Moment hierarchy for the spin-1/2 XXZ model on a bond-depleted square lattice, J = (0.4, 0.2, 0.4, 1), Δ = 0.5

Spins 1/2 with Pauli matrices X, Y, Z sit on an infinite square lattice with 1/6 of its bonds removed. Its 2D cell has six sites (A1, A2, B1 to B4), and A2(1,0) is A2 shifted by (1,0) cells. Each cell's ten bonds form four symmetry classes:
class 1, J₁ = 0.4: B1–B3, B2–B4 (making dimers)
class 2, J₂ = 0.2: A1–A2, A1–A2(1,0) (making chains)
class 3, J₃ = 0.4: A1–B1, A1–B2, A2–B3(−1,0), A2–B4 (making three-site paths)
class 4, J₄ = 1: B1–B2(0,−1), B3–B4(1,−1) (making dimers)
H = Σ J (XᵢXⱼ + YᵢYⱼ + Δ ZᵢZⱼ) counts each bond once, with Δ = 0.5. Bound the ground-state energy per site, e.

Bounds and proved ranges are rounded outwards (lower ends down, upper ends up). Gaps and percentages come from the printed numbers.

Let t₁, t₂, t₃, t₄ be the means of ⟨XX + YY⟩ over each class and z₁, z₂, z₃, z₄ those of ⟨ZZ⟩ over each class. Then e = (2/15)t₁ + (1/15)t₂ + (4/15)t₃ + (1/3)t₄ + (1/15)z₁ + (1/30)z₂ + (2/15)z₃ + (1/6)z₄. Averaged over spin rotations about z, a bond has ⟨XX⟩ = ⟨YY⟩ = t/2. One bond splits into blocks with ZZ = −1 and 1, with levels −1, 0.6, 0.2 in classes 1 and 3; −0.5, 0.3, 0.1 in class 2; −2.5, 1.5, 0.5 in class 4. Term by term, e ≥ −1 − (1/3) × 0.5 − (1/3) × 2.5 = −2.0000.

Any state bounds e from above. These repeat a unit along the given cell vectors, perhaps with commuting or disjoint gates on top, so that interval arithmetic can evaluate them on the infinite lattice.
optimized unit | repeated by | e ≤
twelve unentangled spins | (1,0) (0,2) | −0.8 + 10⁻⁶
twelve spins with 20 commuting gates exp(−iθSᶻSᶻ), one a bond, in local axes | (1,0) (0,2) | −1.0603
one 12-site cluster | (1,0) (0,2) | −1.0593
two 12-site clusters joined by four 4-site gates | (2,0) (1,−2) | −1.0803

The matrix ⟨P†Q⟩ over any list of operators is positive semidefinite in every state. A ground state averaged over symmetries keeps its energy, so entries can be equated under translations and 4 point operations, and many vanish or coincide by spin symmetries and time reversal. Optimizing over the remaining entries, or moments, is a semidefinite program, whose dual certificate is verified in interval arithmetic. Lists are centred on A1 and B1, with 1 included, and reach is the sum of an operator's sites' distances from the centre, in bonds. For example, with A1, A2, B1, A2(1,0) as sites 0 to 3, the matrix's real part includes
P \ Q | X₀ | X₁ | X₂ | iZ₀Y₂ | iZ₀Y₃
X₀ | 1 | (1/2)t₂ | (1/2)t₃ | (1/2)t₃ | (1/2)t₂
X₁ | (1/2)t₂ | 1 | ⟨X₁X₂⟩ | 0 | 0
X₂ | (1/2)t₃ | ⟨X₁X₂⟩ | 1 | −z₃ | 0
iZ₀Y₂ | (1/2)t₃ | 0 | −z₃ | 1 | ⟨Y₂Y₃⟩
iZ₀Y₃ | (1/2)t₂ | 0 | 0 | ⟨Y₂Y₃⟩ | 1

rung | operators added (how many at each centre) | moments | e ≥ | relative gap to −1.0803 | seconds
1 | X, Y, Z to reach 1 (15+12); H's own bond strings to reach 1 (12+9) | 20 | −1.2240 | 13% | <0.1
2 | X, Y, Z to reach 2 (39+30); H's own bond strings to reach 3 (42+30) | 268 | −1.2240 | 13% | 0.1
3 | other Pauli strings on bonds to reach 3 (84+60) | 504 | −1.1469 | 6.2% | 0.2
4 | products of spins two steps apart to reach 2 (126+81) | 1393 | −1.1380 | 5.3% | 1
5 | three-spin products to reach 3 (432+270) | 1393 | −1.1255 | 4.2% | 1
6 | X, Y, Z to reach 3 (75+60); H's own bond strings to reach 5 (90+72); other Pauli strings on bonds to reach 5 (180+144) | 4410 | −1.1134 | 3.1% | 18
Three-spin products live on connected triples.

Starting from rung 5's −1.1255, each group of operators is either dropped or extended by one shell, and the extensions' gains were used to choose rung 6:
operators | e ≥ if dropped | next reach (how many) | moments | e ≥ if extended
X, Y, Z | −1.1255 | 3 (75+60) | 2406 | −1.1190
H's own bond strings | −1.1255 | 5 (90+72) | 2305 | −1.1235
other Pauli strings on bonds | −1.1255 | 5 (180+144) | 2485 | −1.1170
products of spins two steps apart | −1.1264 | not run | – | –
three-spin products | −1.1380 | 4 (486+297) | 2251 | −1.1253
Dropping three-spin products costs most, 0.0125 or 28% of that rung's gap. Of the extensions that were run, that of other Pauli strings on bonds gains most, 0.0085 or 19% of that rung's gap. Adding other Pauli strings on bonds gained 0.0771 at first, but none of that is lost by dropping them now.

Rung 6 raises the −2.0000 found by hand to −1.1134, with a separate certificate that isn't printed. So −1.1134 ≤ e ≤ −1.0803, which is 0.2803 to 0.3134 below the unentangled state's −0.8. Quantum Monte Carlo on 960 sites at temperature 1/10 gives an uncertified −1.0896 ± 0.0005, 72% of the way from the lower bound to the upper. Minimizing and maximizing a mean under rung 5 and e ≤ −1.0803 bounds it too.
symmetry-averaged mean | rung 6, uncertified | best trial state | proved range
t₁ | −0.660 | −0.586 | −1.176 to −0.164
t₂ | −1.085 | −1.032 | −1.307 to −0.428
t₃ | −0.923 | −0.870 | not run
t₄ | −1.620 | −1.637 | not run
z₁ | −0.142 | −0.111 | not run
z₂ | −0.276 | −0.181 | not run
z₃ | −0.249 | −0.201 | not run
z₄ | −0.689 | −0.694 | −0.906 to −0.367
XX on A1–B3 (2 steps) | 0.326 | not run | 0.110 to 0.530
XX on A1–B3(−1,0) (2 steps) | 0.312 | not run | 0.064 to 0.526
XX on A1–B1(1,0) (3 steps) | −0.296 | not run | −0.571 to 0.270
XX on A1–B1(−1,0) (3 steps) | −0.299 | not run | not run
XX on A1–B1(1,1) (4 steps) | 0.292 | not run | not run

At other values of Δ, rung 5 and a state with commuting gates, its repeating unit and angles chosen afresh for each row, give these bounds, beside some of the rung's uncertified means:
Δ | e ≥ | e ≤ | relative gap | z₁ | z₂ | z₃ | z₄ | XX on A1–B3
−0.1 | −0.9523 | −0.9056 | 5.2% | −0.11 | −0.18 | −0.19 | −0.51 | 0.45
0.1 | −1.0050 | −0.9521 | 5.6% | −0.12 | −0.21 | −0.21 | −0.58 | 0.42
0.3 | −1.0629 | −1.0040 | 5.9% | −0.13 | −0.23 | −0.22 | −0.63 | 0.39
0.7 | −1.1930 | −1.1201 | 6.5% | −0.15 | −0.29 | −0.27 | −0.72 | 0.33
0.9 | −1.2681 | −1.1828 | 7.2% | −0.21 | −0.41 | −0.34 | −0.77 | 0.26
1.3 | −1.4563 | −1.3926 | 4.6% | −0.40 | −0.68 | −0.55 | −0.87 | 0.12